A sum of squares for a Heisenberg magnet on a triangle with a tail

Site i has spin sᵢ and spin vector Sᵢ (ħ = 1). Enclose the lowest eigenvalue E₀ of
  (a) H = 2S₁·S₂ + 3S₁·S₃ + 3S₂·S₃ + 4S₃·S₄, with all spins 1/2
  (b) H = S₁·S₂ + 3S₁·S₃ + 3S₂·S₃ + 3S₃·S₄, with all spins 1/2

(a) The aim is to write the energy as a constant plus squares A†A, whose means cannot be negative. Write [i j] for 4Sᵢ·Sⱼ. For spins ½, [i j]² = 3 − 2[i j] and [i j][j k] + [j k][i j] = 2[i k]. H is unchanged by the site permutation (1 2). Average the ground state over the group that this generates, and write ≃ between operators that then have equal means. Let K = 4H ≃ 2[1 2] + 6[1 3] + 4[3 4], and take
  A₁ = 12 + 3[1 3] + 3[2 3] + 4[3 4]
    A₁² = 246 + 54[1 3] + 54[2 3] + 64[3 4] + 18[1 2] + 24[1 4] + 24[2 4] ≃ 246 + 108[1 3] + 64[3 4] + 18[1 2] + 48[1 4]
  A₂ = 3 + [1 2] − 2[1 4] − 2[2 4]
    A₂² = 36 + 12[1 2] − 24[1 4] − 24[2 4] ≃ 36 + 12[1 2] − 48[1 4]
Let W = A₁² + A₂², and compare it with the energy term by term:
operator | coefficient in W | in 18K
[1 2] | 18 + 12 = 30 | 36
[1 3] | 108 | 108
[3 4] | 64 | 72
[1 4] | 48 − 48 = 0 | 0
1 | 246 + 36 = 282 | 0
So 18K ≃ W − 282 + 6[1 2] + 8[3 4]. As ⟨W⟩ ≥ 0 and each bracket is −3 or 1, 4E₀ ≥ (−282 − 18 − 24)/18 = −18.

For an upper bound, take the state with
  the singlets S₁·S₂ = S₃·S₄ = −3/4
A bond between separate factors of the state gives ⟨Sᵢᶻ⟩⟨Sⱼᶻ⟩. This gives ⟨H⟩ = 2·(−3/4) + 4·(−3/4) = −9/2 = −4.5. The bounds meet, so E₀ = −9/2 = −4.5.

(b) Average as before. Let K = 4H ≃ [1 2] + 6[1 3] + 3[3 4], and take
  A₁ = 1 + [1 2] − [1 4] − [2 4]
    A₁² = 10 + 2[1 2] − 6[1 4] − 6[2 4] ≃ 10 + 2[1 2] − 12[1 4]
  A₂ = 5 + [1 3] + [2 3] + [3 4]
    A₂² = 34 + 8[1 3] + 8[2 3] + 8[3 4] + 2[1 2] + 2[1 4] + 2[2 4] ≃ 34 + 16[1 3] + 8[3 4] + 2[1 2] + 4[1 4]
Let W = A₁² + 3A₂²:
operator | in W | in 8K
[1 2] | 2 + 3·2 = 8 | 8
[1 3] | 3·16 = 48 | 48
[3 4] | 3·8 = 24 | 24
[1 4] | −12 + 3·4 = 0 | 0
1 | 10 + 3·34 = 112 | 0
So 8K ≃ W − 112. As ⟨W⟩ ≥ 0, 4E₀ ≥ −14.

For an upper bound, take the state with
  S₁ + S₂ + S₄ (spin 3/2) and S₃ coupled to spin 1 up, with scalar product −5/4 and ⟨S₁ᶻ⟩ = ⟨S₂ᶻ⟩ = ⟨S₄ᶻ⟩ = 5/12, ⟨S₃ᶻ⟩ = −1/4
In a group of sites at its largest spin p, Sᵢ acts as sᵢ/p times the group's spin, and an inner bond gives sᵢsⱼ. The moments follow from a rule: if spins p and q are coupled to total spin S with Sᶻ = S, the first has the mean z component [S(S+1) + p(p+1) − q(q+1)]/(2S + 2). This gives ⟨H⟩ = 1/4 + 3·(−5/12) + 3·(−5/12) + 3·(−5/12) = −7/2 = −3.5. The bounds meet, so E₀ = −7/2 = −3.5.